A sum of squares for a compass model on a graph of seven sites and eight bonds

Each site has a spin ½ with Pauli matrices X, Y, Z, and a string is a product of these. Enclose the lowest eigenvalue E₀ of
  (a) H = −3Y₁Y₂ − 3X₁X₃ + Z₂Z₄ − 3Y₃Y₅ − 3Z₃Z₆ + 2X₄X₅ + 2Y₄Y₆ − 3X₄X₇
  (b) H = Z₁Z₂ + X₁X₃ + Y₂Y₄ + Z₃Z₅ + Y₃Y₆ + X₄X₅ + Z₄Z₆ + X₄X₇

Bounds are rounded outwards (lower ones down, upper ones up). Unless stated otherwise, percentages come from the rounded numbers as printed.

(a) Giving each term its own lowest eigenvalue, E₀ ≥ −20. The aim is to write the energy as a constant plus squares A†A, whose means cannot be negative. In A†A, two strings with real coefficients leave a cross term only if they commute, and a relative factor i reverses that. Take
  A₁ = 5 + 2Z₂Z₄ + 6X₄X₅ − 3iX₃Y₅Z₆ − 3iZ₄Y₆X₇
    A₁†A₁ = 83 + 20Z₂Z₄ + 60X₄X₅ + 36X₃X₄Z₅Z₆ − 36Y₄X₅Y₆X₇
  A₂ = 4 − 3Y₃Y₅ − 3Z₃Z₆ − iZ₁Y₂X₃ + iY₃X₄Z₅
    A₂†A₂ = 36 − 24Y₃Y₅ − 24Z₃Z₆ + 6Z₁Y₂Z₃Y₅ + 6X₄X₅ − 6Z₁Y₂Y₃Z₆ − 6X₃X₄Z₅Z₆
  A₃ = 5 − 4Y₁Y₂ − 4X₁X₃ + iX₁Z₃Y₅ − iX₁Y₃Z₆
    A₃†A₃ = 59 − 40Y₁Y₂ − 40X₁X₃ − 8Z₁Y₂Z₃Y₅ + 8Z₁Y₂Y₃Z₆ − 8Y₃Y₅ − 8Z₃Z₆
  A₄ = 10X₄X₅ − 2Y₄Y₆ − 2iZ₂Y₄X₅ + 6iZ₄X₅Y₆ − 9X₅X₇
    A₄†A₄ = 225 + 40Z₂Z₄ + 120Y₄Y₆ − 180X₄X₇ + 24X₄X₅ + 36Y₄X₅Y₆X₇
Let W = 2A₁†A₁ + 12A₂†A₂ + 9A₃†A₃ + 2A₄†A₄, and compare it with the energy term by term:
operator | coefficient in W | in 120H
Y₁Y₂ | 9·(−40) = −360 | −360
X₁X₃ | 9·(−40) = −360 | −360
Z₂Z₄ | 2·20 + 2·40 = 120 | 120
Y₃Y₅ | 12·(−24) + 9·(−8) = −360 | −360
Z₃Z₆ | 12·(−24) + 9·(−8) = −360 | −360
X₄X₅ | 2·60 + 12·6 + 2·24 = 240 | 240
Y₄Y₆ | 2·120 = 240 | 240
X₄X₇ | 2·(−180) = −360 | −360
X₃X₄Z₅Z₆ | 2·36 + 12·(−6) = 0 | 0
Y₄X₅Y₆X₇ | 2·(−36) + 2·36 = 0 | 0
Z₁Y₂Z₃Y₅ | 12·6 + 9·(−8) = 0 | 0
Z₁Y₂Y₃Z₆ | 12·(−6) + 9·8 = 0 | 0
1 | 2·83 + 12·36 + 9·59 + 2·225 = 1579 | 0
So 120H = W − 1579. As ⟨W⟩ ≥ 0, E₀ ≥ −1579/120 ≥ −13.1584.

For an upper bound, take these blocks side by side (unnormalized, with Z = 1 on ↑):
  4|↑↑↑⟩ + 4|↑↑↓⟩ + (1 + i)|↑↓↑⟩ + (−1 + i)|↑↓↓⟩ + 4i|↓↑↑⟩ + 4i|↓↑↓⟩ + (1 + i)|↓↓↑⟩ + (1 − i)|↓↓↓⟩ on sites 1, 3 and 5, with ⟨Y₁⟩ = ⟨X₅⟩ = 8/9, ⟨Z₃⟩ = 7/9, ⟨X₁X₃⟩ = ⟨Y₃Y₅⟩ = 4/9
  |↑⟩ + i|↓⟩ on site 2, with ⟨Y₂⟩ = 1, ⟨Z₂⟩ = 0
  7|↑↑↑⟩ − 7|↑↑↓⟩ + |↑↓↑⟩ − |↑↓↓⟩ − 7|↓↑↑⟩ + 7|↓↑↓⟩ + |↓↓↑⟩ − |↓↓↓⟩ on sites 4, 6 and 7, with ⟨X₄⟩ = −24/25, ⟨Z₄⟩ = 0, ⟨Z₆⟩ = ⟨X₄X₇⟩ = 24/25, ⟨Y₄Y₆⟩ = −7/25
A term's mean is the product of its parts' means in the blocks. This gives ⟨H⟩ = −3·(8/9) − 3·(4/9) − 3·(4/9) − 3·(7/9)·(24/25) + 2·(−24/25)·(8/9) + 2·(−7/25) − 3·(24/25) = −12.72.

Hence −13.1584 ≤ E₀ ≤ −12.72, a gap of 3.4% of the trial energy's depth below the spectrum's mean (at 0). Numerically (uncertified) E₀ ≈ −12.8565, so the lower bound has 69% of the slack. Of the unrounded lower bound's slack in the ground state, in shares rounded to add up, the squares in turn hold 31%, 37%, 19%, 13%.

(b) Term by term, E₀ ≥ −8. Take
  A₁ = 4 + 2X₁X₃ + 2Z₃Z₅ + 3Y₃Y₆
    A₁² = 33 + 16X₁X₃ + 16Z₃Z₅ + 24Y₃Y₆
  A₂ = 5 + 6Z₁Z₂ + 2iY₁Z₂X₃ + iY₂Z₄X₅ − iY₂X₄Z₆ + iY₂Z₄X₇
    A₂†A₂ = 68 + 60Z₁Z₂ + 24X₁X₃ + 12Z₁X₂Z₄X₅ − 12Z₁X₂X₄Z₆ + 12Z₁X₂Z₄X₇ + 2X₅X₇
  A₃ = 3Y₂ + 6Y₄ + iZ₁X₂ − 3iZ₄X₅ + 3iX₄Z₆ − 3iZ₄X₇
    A₃†A₃ = 73 + 36Y₂Y₄ + 6Z₁Z₂ + 36X₄X₅ + 36Z₄Z₆ + 36X₄X₇ − 6Z₁X₂Z₄X₅ + 6Z₁X₂X₄Z₆ − 6Z₁X₂Z₄X₇ + 18X₅X₇
  A₄ = 3X₅ − 3X₇ − 2iZ₃Y₅
    A₄†A₄ = 22 − 18X₅X₇ + 12Z₃Z₅
Let W = 3A₁² + A₂†A₂ + 2A₃†A₃ + 2A₄†A₄:
operator | in W | in 72H
Z₁Z₂ | 60 + 2·6 = 72 | 72
X₁X₃ | 3·16 + 24 = 72 | 72
Y₂Y₄ | 2·36 = 72 | 72
Z₃Z₅ | 3·16 + 2·12 = 72 | 72
Y₃Y₆ | 3·24 = 72 | 72
X₄X₅ | 2·36 = 72 | 72
Z₄Z₆ | 2·36 = 72 | 72
X₄X₇ | 2·36 = 72 | 72
Z₁X₂Z₄X₅ | 12 + 2·(−6) = 0 | 0
Z₁X₂X₄Z₆ | −12 + 2·6 = 0 | 0
Z₁X₂Z₄X₇ | 12 + 2·(−6) = 0 | 0
X₅X₇ | 2 + 2·18 + 2·(−18) = 2 | 0
1 | 3·33 + 68 + 2·73 + 2·22 = 357 | 0
So 72H = W − 357 − 2X₅X₇. As ⟨W⟩ ≥ 0 and no string's mean exceeds 1 in size, E₀ ≥ (−357 − 2)/72 = −359/72 ≥ −4.9862.

For an upper bound, take these blocks side by side:
  3|↑↑↑⟩ − 5|↑↑↓⟩ − 5i|↑↓↑⟩ + 3i|↑↓↓⟩ + i|↓↑↑⟩ − i|↓↑↓⟩ − |↓↓↑⟩ + |↓↓↓⟩ on sites 1, 3 and 5, with ⟨Z₁⟩ = 8/9, ⟨Y₃⟩ = −7/9, ⟨X₅⟩ = −8/9, ⟨X₁X₃⟩ = ⟨Z₃Z₅⟩ = −4/9
  |↑↑↑⟩ + i|↑↑↓⟩ − |↑↓↑⟩ − i|↑↓↓⟩ + 5|↓↑↑⟩ + 7i|↓↑↓⟩ + 7|↓↓↑⟩ + 5i|↓↓↓⟩ on sites 2, 4 and 6, with ⟨Z₂⟩ = −18/19, ⟨X₄⟩ = 17/19, ⟨Y₆⟩ = 18/19, ⟨Y₂Y₄⟩ = ⟨Z₄Z₆⟩ = −6/19
  |↑⟩ − |↓⟩ on site 7, with ⟨X₇⟩ = −1
This gives ⟨H⟩ = (8/9)·(−18/19) − 4/9 − 6/19 − 4/9 + (−7/9)·(18/19) + (17/19)·(−8/9) − 6/19 + (17/19)·(−1) = −91/19 ≤ −4.7894.

Hence −4.9862 ≤ E₀ ≤ −4.7894, a gap of 4.1% of the trial energy's depth below the spectrum's mean (at 0). Numerically E₀ ≈ −4.8284, so the lower bound has 80% of the slack. The squares hold 22%, 12%, 43%, 20%, and the leftover terms 3%.